SU(4) electrons at fillings 1/2, 9/10 and 11/10 of graphene's N = 1 Landau level, near a stronger dielectric

Electrons with four degenerate flavours on the infinite plane are confined to graphene's N = 1 Landau level, with ν particles per flux quantum. Lengths are in magnetic lengths ℓ, and energies in e²/ℓ. A half-space with 9 times the host's permittivity begins at distance 1.5, which gives each unit charge an image −0.8. The pair potential is v(r) = 1/r − 0.8/√(r² + 9), with transform v̂(k) = 2π(1 − 0.8 exp(−3k))/k. The level's form factor is F = 1 − (1/4)x, with x = k². We bound ε, the least interaction energy per particle less the uniform mean field, over all flavour states, in this projected model.

Bounds are rounded outwards: lower ones down, and upper ones (the trial states' energies) up. Gaps and percentages come from the printed numbers.

The guiding centres Rⱼ have a structure factor s = ⟨|Σⱼ exp(ik·Rⱼ)|²⟩/N ≥ 0, averaged over angles and without the mean density's peak. Write x = k² and [f] = ∫s f exp(−x/2) dx. A particle has on average aₘ = 2ν − 2(−1)ᵐ + [Lₘ] ≥ 0 partners of relative angular momentum m, with Laguerre's Lₘ(x). Swapping a pair's flavours gives −(−1)ᵐ, so the SU(4) generators' structure factor, also nonnegative, has moments [Lₘ]′ = 15/2 − (5/4)aₘ for even m and −15/2 + (3/4)aₘ for odd m. With U = (1 − (1/4)x)² v̂/(4π), ε = ε₀ + [U]/2, where ε₀ = −½∫U exp(−x/2) dx = −0.31734, rounded down. Since s ≥ 0, any W ≤ U has [W] ≤ [U], and any Y ≥ 0 has [Y] ≥ 0. A certificate is a W whose moment the constraints bound from below. Interval arithmetic proves each inequality for all x > 0.

ν = 1/2. No short certificate was found that gains much.

ν = 9/10. No short certificate was found that gains much.

ν = 11/10. No short certificate was found that gains much.

Upper bounds come from Hartree–Fock states with full flavours and one partly filled. Uniform occupation f of a flavour gives its particles fε₀. Each crystal starts as named and is iterated towards self-consistency, which changes its pattern where marked. One crystal with nearly the same aₘ as another is left out.

State | ν = 1/2 | ν = 9/10 | ν = 11/10
uniform occupation | −0.158 | −0.2856 | −0.2913
stripes | −0.245 (period 4) | −0.2945 (period 6.1) | −0.2986 (period 6.1)
triangular Wigner crystal | −0.253 | −0.2968 (of holes) | −0.3005
triangular crystal of 2-particle bubbles | −0.244 | – | −0.2999 (relaxed to a honeycomb)
triangular crystal of 3-particle bubbles | −0.227 | – | –

Optimized lower bounds follow, first from the pair constraints up to a given m, and last with one group of them left out.

Constraints | ν = 1/2 | ν = 9/10 | ν = 11/10 | Time
s ≥ 0 alone | −0.318 | −0.3174 | −0.3174 | –
m ≤ 1 | −0.318 | −0.3174 | −0.3174 | 0.05 s
m ≤ 3 | −0.318 | −0.3174 | −0.3174 | 0.06 s
m ≤ 5 | −0.318 | −0.3174 | −0.3174 | 0.07 s
m ≤ 7 | −0.318 | −0.3174 | −0.3174 | 0.1 s
m ≤ 11 | −0.316 | −0.3174 | −0.3174 | 0.1 s
m ≤ 15 | −0.316 | −0.3174 | −0.3174 | 0.2 s
m ≤ 19 | −0.316 | −0.3174 | −0.3174 | 0.2 s
m ≤ 18 without aₘ ≥ 0 | −0.318 | −0.3174 | −0.3174 | –
m ≤ 19 without the flavour channel | −0.316 | −0.3174 | −0.3174 | –

With gaps relative to the best trial energy:
At ν = 1/2, −0.316 ≤ ε ≤ −0.253 (25%); at maximal polarization, the pair constraints of the one partly filled flavour give ε ≥ −0.313.
At ν = 9/10, −0.3174 ≤ ε ≤ −0.2968 (6.9%); at maximal polarization, the pair constraints of the one partly filled flavour give ε ≥ −0.2971.
At ν = 11/10, −0.3174 ≤ ε ≤ −0.3005 (5.6%); at maximal polarization, the pair constraints of the one partly filled flavour give ε ≥ −0.3008.

The first amplitudes at the relaxations' optima are uncertified, and 0 means under 0.0005. They're left out for ν = 9/10 and ν = 11/10.

m | 0 | 1 | 2 | 3 | 4 | 5 | 6 | 7
pseudopotential Vₘ | 0.491 | 0.297 | 0.198 | 0.129 | 0.0989 | 0.0810 | 0.0691 | 0.0606
ν = 1/2: aₘ with pair constraints | 0 | 0.09 | 0 | 4.60 | 1.37 | 0 | 0 | 0
in the best trial state | 0 | 1.17 | 0 | 2.58 | 0 | 1.99 | 0 | 1.50